Free energy of the four-state Potts antiferromagnet on the rutile net

The infinite rutile net has sites A to F in each cell (x,y,z). The bonds are A–B(1,0,0), A–C(0,−1,0), A–D, A–D(0,0,−1), A–E, A–E(0,0,−1), B–F, B–F(0,0,−1), C–F, C–F(0,0,−1), D–F(1,−1,0), E–F and their translates, where a bare letter means cell 0. Each site has one of the colours a, b, c, d, and δᵢⱼ is 1 for equal colours and 0 otherwise. The Boltzmann weight has a factor (1/6)^δᵢⱼ for each bond. Z sums these weights on a box of N sites with free boundaries. Bound p = lim (ln Z)/N, which is −βf per site.

Bounds are rounded outwards (lower ones down, upper ones up), and the gaps between them come from the printed numbers.

Give the states a, b, c, d independent probabilities (1/37, 34/37, 1/37, 1/37) on A and F; (92/277, 1/277, 92/277, 92/277) on B, C, D and E. By Gibbs–Bogoliubov, p is at least any state's entropy plus its mean log weight, here 0.86919 + 0.06049 ln(1/6), so p ≥ 0.7608.

Order the sites by z, then y, then x, then letter, and write the weight as a product of one factor W per site, which depends on that site and on a few earlier ones, its shield. Summing over the last site turns its W into a number R(shield), and so on backwards, so each site multiplies Z by between min R and max R. Moving a positive factor from some sites in one W to their translates in another leaves p unchanged, and can make R more even. Each site is numbered 0, and its shield 1, 2, … is the first k of its list, but always includes those before the semicolon, with which it interacts.
A: C(0,−1,0), E(0,0,−1), D(0,0,−1); F(1,−1,0), F(1,0,−1), F(0,−1,0), F(0,0,−1), A(−1,0,0)
B: A(−1,0,0), F(0,0,−1); A, D(−1,0,0), E(−1,0,0), D(0,1,−1), E(0,1,−1), C(−1,0,0)
C: F(0,0,−1); B, D(0,1,−1), E(0,1,−1), A, F(1,1,−1), D(−1,0,0), E(−1,0,0)
D: A, F(1,−1,0); F(0,−1,0), C, B, F(1,0,−1), D(−1,0,0), E(−1,0,0)
E: A; D, C, B, F(0,−1,0), D(−1,0,0), E(−1,0,0), C(−1,0,0)
F: E, C, B; D(−1,0,0), E(−1,0,0), C(−1,0,0), D(−1,1,−1), E(−1,1,−1)
Shield states are listed up to permuting the colours.

With nothing moved, only the sites that interact with site 0 matter.
A: W = (1/6)^(δ₀₁ + δ₀₂ + δ₀₃), so R(aaa) = 1/216 + 3 = 649/216, R(aab) = R(aba) = R(abb) = 1/36 + 1/6 + 2 = 79/36, R(abc) = 3×1/6 + 1 = 3/2.
B: W = (1/6)^(δ₀₁ + δ₀₂), so R(aa) = 1/36 + 3 = 109/36, R(ab) = 2×1/6 + 2 = 7/3.
C: W = (1/6)^δ₀₁, and R = 1/6 + 3 = 19/6 always.
D: W = (1/6)^(δ₀₁ + δ₀₂), so R(aa) = 1/36 + 3 = 109/36, R(ab) = 2×1/6 + 2 = 7/3.
E: W = (1/6)^δ₀₁, and R = 1/6 + 3 = 19/6 always.
F: W = (1/6)^(δ₀₁ + δ₀₂ + δ₀₃), so R(aaa) = 1/216 + 3 = 649/216, R(aab) = R(aba) = R(abb) = 1/36 + 1/6 + 2 = 79/36, R(abc) = 3×1/6 + 1 = 3/2.
Hence 3/2 × 7/3 × 19/6 × 7/3 × 19/6 × 3/2 ≤ e^(6p) ≤ 649/216 × 109/36 × 19/6 × 109/36 × 19/6 × 649/216, and 0.801 ≤ p ≤ 1.121.

At k = 2, move factors from 2,3 of A to 0,2 of E; 1,2 of E to 1,0 of D and 2,3 of F to 0,2 of C.
A: W = (1/6)^(δ₀₁ + δ₀₂ + δ₀₃) · (3/4)^δ₂₃, so R(aaa) = 1/288 + 3×3/4 = 649/288, R(aab) = R(aba) = 1/36 + 1/6 + 2 = 79/36, R(abb) = 1/8 + 1/48 + 2×3/4 = 79/48, R(abc) = 3×1/6 + 1 = 3/2.
B: W = (1/6)^(δ₀₁ + δ₀₂), so R(aa) = 1/36 + 3 = 109/36, R(ab) = 2×1/6 + 2 = 7/3.
C: W = (1/6)^δ₀₁ · (4/3)^δ₀₂, so R(aa) = 2/9 + 3 = 29/9, R(ab) = 1/6 + 4/3 + 2 = 7/2.
D: W = (1/6)^(δ₀₁ + δ₀₂) · (7/8)^δ₀₁, so R(aa) = 7/288 + 3 = 871/288, R(ab) = 7/48 + 1/6 + 2 = 37/16.
E: W = (1/6)^δ₀₁ · (4/3)^δ₀₂ · (8/7)^δ₁₂, so R(aa) = 16/63 + 3×8/7 = 232/63, R(ab) = 1/6 + 4/3 + 2 = 7/2.
F: W = (1/6)^(δ₀₁ + δ₀₂ + δ₀₃) · (3/4)^δ₂₃, so R(aaa) = 1/288 + 3×3/4 = 649/288, R(aab) = R(aba) = 1/36 + 1/6 + 2 = 79/36, R(abb) = 1/8 + 1/48 + 2×3/4 = 79/48, R(abc) = 3×1/6 + 1 = 3/2.
Hence 3/2 × 7/3 × 29/9 × 37/16 × 7/2 × 3/2 ≤ e^(6p) ≤ 649/288 × 109/36 × 7/2 × 871/288 × 232/63 × 649/288, and 0.819 ≤ p ≤ 1.066.

At k = 4, move factors from 1,2 of A to 0,4 of C; 1,3 of A to 0,3 of C; 2,3 of A to 0,2 of E; 1,2 of C to 2,0 of B; 1,2 of D to 0,4 of A; 2,3 of F to 0,2 of C; 1,2 of F to 0,3 of E and 1,3 of F to 0,4 of E.
A: W = (1/6)^(δ₀₁ + δ₀₂ + δ₀₃) · (5/6)^(δ₁₂ + δ₁₃ + δ₂₃) · (4/3)^δ₀₄, so R(aaaa) = 1.740, R(aaab) = 1.932, R(aaba) = R(abaa) = R(abbb) = 1.836, R(aabb) = R(abab) = R(abba) = 1.875, R(aabc) = R(abac) = R(abbc) = 0.023 + 0.139 + 1.111 + 0.833 = 2.106, R(abca) = R(abcb) = R(abcc) = 0.222 + 2×0.167 + 1 = 1.556, R(abcd) = 1.833.
B: W = (1/6)^(δ₀₁ + δ₀₂) · (11/12)^δ₀₂, so R(aaaa) = R(aaab) = R(aaba) = R(aabb) = R(aabc) = 11/432 + 3 = 1307/432, and otherwise R = 167/72.
C: W = (1/6)^δ₀₁ · (6/5)^(δ₀₃ + δ₀₄) · (12/11)^δ₁₂ · (5/4)^δ₀₂, so R(aaaa) = 18/5, R(aaab) = R(aaba) = 207/55, R(aabb) = 5/22 + 432/275 + 2×12/11 = 199/50, R(aabc) = 433/110, R(abaa) = 6/25 + 5/4 + 2 = 349/100, R(abab) = R(abba) = 37/10, R(abac) = R(abca) = 73/20, R(abbb) = 119/30, R(abbc) = R(abcb) = 58/15, R(abcc) = 1157/300, R(abcd) = 229/60.
D: W = (1/6)^(δ₀₁ + δ₀₂) · (3/4)^δ₁₂, so R(aaaa) = R(aaab) = R(aaba) = R(aabb) = R(aabc) = 1/48 + 3×3/4 = 109/48, and otherwise R = 7/3.
E: W = (1/6)^δ₀₁ · (6/5)^δ₀₂ · (5/4)^(δ₀₃ + δ₀₄), so R(aaaa) = 5/16 + 3 = 53/16, R(aaab) = R(aaba) = 7/2, R(aabb) = 301/80, R(aabc) = 37/10, R(abaa) = 1661/480, R(abab) = R(abba) = 89/24, R(abac) = R(abca) = 439/120, R(abbb) = 1/6 + 15/8 + 2 = 97/24, R(abbc) = R(abcb) = 47/12, R(abcc) = 943/240, R(abcd) = 58/15.
F: W = (1/6)^(δ₀₁ + δ₀₂ + δ₀₃) · (4/5)^(δ₁₂ + δ₁₃ + δ₂₃), so R(aaaa) = R(aaab) = 0.002 + 3×0.512 = 1.538, R(abca) = R(abcb) = R(abcc) = R(abcd) = 3×0.1667 + 1 ≈ 1.500, and otherwise R = 1.756.
Hence, rounding outwards, 1.555 × 167/72 × 349/100 × 109/48 × 53/16 × 1.500 ≤ e^(6p) ≤ 2.107 × 1307/432 × 199/50 × 7/3 × 97/24 × 1.756, and 0.826 ≤ p ≤ 1.007.

Next, arbitrary moved factors are optimized for each side separately, the lower one by a local search. The upper bound is then the Markov entropy decomposition, which replaces the entropy per site by that of a site given its shield. Gaps are relative to Δ = p − 0.4904, the gain over uniformly random states, which is 0.437 at the midpoint of the best bounds.
k | shield states | p ≥ | p ≤ | gap/Δ | time
1 | 16 | 0.801 | 1.121 | 73% | 0.2 s
2 | 18 | 0.844 | 1.052 | 48% | 0.2 s
3 | 30 | 0.858 | 1.052 | 44% | 0.3 s
4 | 90 | 0.881 | 0.983 | 23% | 0.4 s
5 | 306 | 0.895 | 0.959 | 15% | 1 s
6 | 1,122 | 0.901 | 0.956 | 13% | 4 s
7 | 4,290 | 0.905 | 0.950 | 10% | 32 s
8 | 16,770 | 0.908 | 0.946 | 8.7% | 28 s

The Bethe approximation, 0.9191, is not excluded by the bounds. At k = 5, the upper bound is 1.121 with nothing moved, no better with one-site factors, 0.973 with pairs and 0.959 with triples, as with all factors.

The local distribution that attains the k = 8 upper bound has, uncertified, ⟨δᵢⱼ⟩ = 0.039, against 0.030 in the product state.